Weighted clusters for the spin-1 bilinear-biquadratic model on the bilayer honeycomb lattice, J = (−1, −1), b = 2

Spins 1 sit on the infinite bilayer honeycomb lattice. Its 2D cell has four sites (A1 to A4), and A2(−1,0) is A2 shifted by (−1,0) cells. Each cell's eight bonds form two symmetry classes:
class 1, J₁ = −1: A1–A2, A1–A2(−1,0), A1–A2(0,−1), A3–A4, A3–A4(1,0), A3–A4(0,1) (in a layer, making separate nets)
class 2, J₂ = −1: A1–A4, A2–A3 (rungs, making dimers)
H = Σ J [Sᵢ·Sⱼ + b (Sᵢ·Sⱼ)²] counts each bond once, with b = 2 and ħ = 1. Bound the ground-state energy per site, e.

Bounds are rounded outwards (lower ones down, upper ones up), and a tiny safety margin can shift even round values. Unless stated otherwise, gaps and percentages come from the printed numbers.

Let c₁, c₂ be the means of ⟨S·S⟩ over each class and q₁, q₂ those of ⟨(S·S)²⟩ over each class. Then e = −1.5 c₁ − 0.5 c₂ − 3q₁ − q₂. One bond has S·S = −2, −1, 1 at total spin 0, 1, 2, with levels −6, −1, −3. Term by term, e ≥ −2 × 6 = −12.0000.

Any state bounds e from above. These repeat a unit along the given cell vectors, perhaps with commuting or disjoint gates on top, so that interval arithmetic can evaluate them on the infinite lattice.
optimized unit | repeated by | e ≤
four unentangled spins | (1,0) (0,1) | −8 + 10⁻⁶
two 10-site clusters | (2,−5) (1,0) | −8.2472
two 10-site clusters joined by four 3-site and four 2-site gates | (2,−5) (1,0) | −8.3281

For Anderson's cluster bound, spread one cell's total couplings, −6 for c₁, −2 for c₂, −12 for q₁ and −4 for q₂, over the matching terms in a cluster, to make an operator W. Averaged over its symmetry copies, ⟨W⟩ = 4e in the ground state, so e ≥ λ/4 for its lowest eigenvalue λ. The weights can be tuned, and other terms added with weights that cancel over equivalent places, since neither changes that average. These are six of 22 clusters tried with tuned weights, each the best trade-off of bound and simplicity in its size range, except V, picked as a weaker contrast:
I, A1 with three of its four neighbours: A1, A4, A2(−1,0), A2(0,−1)
II, A1 with its four neighbours: A1, A4, A2, A2(−1,0), A2(0,−1)
III, A1 with its four neighbours and two further sites: A1, A2, A4, A2(−1,0), A2(0,−1), A3(−1,0), A3(0,−1)
IV, a class-1 bond with its six neighbours: A1, A2, A3, A4, A1(1,0), A1(0,1), A2(−1,0), A2(0,−1)
V, a class-2 bond with its six neighbours: A1, A4, A2, A3, A2(−1,0), A2(0,−1), A3(−1,0), A3(0,−1)
VI, a square with six of its eight neighbours: A1, A2, A3, A4, A1(1,0), A1(0,1), A4(1,0), A4(0,1), A2(−1,0), A2(0,−1)

The table has certified lower bounds on e, with the number of free weights in brackets. The gap is from a row's best bound to the best trial state's energy, relative to 2.9948, that state's depth below the infinite-temperature energy −16/3.
cluster | sites | bonds by class | equal weights | tuned weights | added pair terms | added four-site terms | gap | seconds
I | 4 | 2+1 | −9.3646 | none free | none free | none free | 35% | <0.1
II | 5 | 3+1 | −8.9076 | none free | none free | none free | 19% | <0.1
III | 7 | 5+3 | −8.9620 | −8.7975 (6) | −8.7497 (16) | −8.7494 (45) | 14% | 1
IV | 8 | 6+2 | −8.9036 | −8.7103 (4) | −8.7062 (8) | −8.7062 (13) | 13% | 0.8
V | 8 | 6+4 | −8.9160 | −8.7494 (2) | none free | none free | 14% | 0.4
VI | 10 | 8+4 | −8.8314 | −8.6396 (12) | −8.5809 (36) | not run | 8.4% | 37
On VI, tuned weights close 38% of the gap from −8.8314 and added pair terms 12%.

Number the sites of VI from 1 to 10. Each row's terms share its weight evenly.
for | terms | equal weight | mean in a ground state of that W | tuned weight
c₁ | 1–2 | −0.75 | −0.252 | −5.1
c₁ | 1–9, 1–10 | −1.5 | −0.701 | 0.1
c₁ | 2–5, 2–6 | −1.5 | −0.639 | −0.5
c₁ | 3–4 | −0.75 | −0.596 | 0.5
c₁ | 3–7, 3–8 | −1.5 | −0.563 | −1
c₂ | 1–4 | −0.5 | −0.281 | 0.5
c₂ | 2–3 | −0.5 | −0.224 | −3.5
c₂ | 5–7, 6–8 | −1 | −0.859 | 1
q₁ | 1–2 | −1.5 | 2.076 | −6.3
q₁ | 1–9, 1–10 | −3 | 2.686 | −1.1
q₁ | 2–5, 2–6 | −3 | 2.557 | −2.4
q₁ | 3–4 | −1.5 | 2.518 | −0.1
q₁ | 3–7, 3–8 | −3 | 2.472 | −2.1
q₂ | 1–4 | −1 | 2.193 | −0.1
q₂ | 2–3 | −1 | 2.086 | −4.7
q₂ | 5–7, 6–8 | −2 | 2.806 | 0.8
Equal weights let q₁ be 2.076 on 1–2 but 2.686 on the equivalent 1–9. Tuning gives these two terms the weights −6.3 and −0.55, and both means become 2.381 in a mixture of the tuned W's lowest states. For total Sᶻ = 0, 1, 2, 3, 4, W's lowest levels are −34.5610, −34.5413, −34.5413, −34.3782, −34.1488, and no other sector goes below the least of them. With these rounded weights, interval Cholesky factorization proves W ≥ −34.5610, so e ≥ −8.6403. The table's −8.6396 comes from a separate certificate, with the weights tuned to seven decimals.

That optimum still tells apart operators that the lattice makes equivalent. Added terms equalize the sets (a), (b) and (c) in turn, each the best of up to four tried, using twelve of the 24 further free weights.
set | added terms | mean just before its turn | weight
(a) | (S·S)² on 1–5, 1–6 | 2.096 | −0.63
(a) | (S·S)² on 2–9, 2–10 | 2.037 | −0.76
(a) | (S·S)² on 4–7, 4–8 | 2.150 | 0.9
(a) | (S·S)² on 5–6 | 2.110 | 0.16
(a) | (S·S)² on 7–8 | 2.334 | 0.32
(a) | (S·S)² on 9–10 | 2.281 | 0.01
(b) | S·S on 1–7, 1–8 | −0.063 | 0.24
(b) | S·S on 3–9, 3–10 | −0.058 | 0.57
(b) | S·S on 4–5, 4–6 | −0.280 | −0.57
(b) | S·S on 5–8, 6–7 | −0.268 | −0.24
(c) | (S·S)² on 1–3 | 1.972 | −0.48
(c) | (S·S)² on 2–4 | 2.019 | 0.24
(c) | (S·S)² on 2–7, 2–8 | 2.001 | −0.07
(c) | (S·S)² on 3–5, 3–6 | 2.022 | −0.41
(c) | (S·S)² on 4–9, 4–10 | 2.156 | 0.72
The 16 earlier weights are now 1.43, 0.06, −1.24, −2.39, −3.86, −2.44, −0.96, 1.4, 0.12, −1.09, −2.28, −3.19, −5.56, −2.71, −2.52, 1.23. With this rounding, W ≥ −34.3647, so e ≥ −8.5912, a gain of 0.0491. With unrounded weights, the three steps bring 25%, 45% and 30% of the gain. The table's −8.5809 comes from a separate certificate, with all 36 free weights tuned to seven decimals.

The best lower bound is the table's entry for VI with added pair terms, whose certificate isn't printed. So −8.5809 ≤ e ≤ −8.3281, which is 0.3281 to 0.5809 below the unentangled state's −8. Diagonalizing 12 sites with periods (1,1) (1,−2) gives an uncertified −8.5777.
uncertified mean | optimum of cluster VI | best trial state | difference × coefficient in e
c₁ | −0.4109 | −0.2928 | −0.1772
c₂ | −0.3886 | −0.3568 | −0.0159
q₁ | 2.3576 | 2.2149 | 0.4281
q₂ | 2.3187 | 2.3009 | 0.0178
The last column adds up to 0.2528, which is cluster VI's gap.

Retuning cluster IV, without added terms, at other values of b gives these bounds, beside its uncertified means:
b | e ≥ | c₁ | c₂ | q₁ | q₂
0.5 | −3.0001 | 1.00 | 1.00 | 1.00 | 1.00
1 | −4.0001 | 0.21 | 0.21 | 1.79 | 1.79
1.5 | −6.3279 | −0.38 | −0.35 | 2.36 | 2.34
2.5 | −11.1288 | −0.51 | −0.52 | 2.43 | 2.44
3 | −13.5702 | −0.56 | −0.57 | 2.45 | 2.46
4 | −18.4926 | −0.63 | −0.64 | 2.47 | 2.48
Used as a trial state at another b, the original ground state has energy e + (−1.5 q₁ − 0.5 q₂)(b − 2), which can't be below that row's bound. Since e ≤ −8.3281, b = 4 gives 1.5 q₁ + 0.5 q₂ ≤ (−18.4926 + 8.3281)/(−2) ≤ 5.083 and b = 1 gives 1.5 q₁ + 0.5 q₂ ≥ (−4.0001 + 8.3281)/1 ≥ 4.328.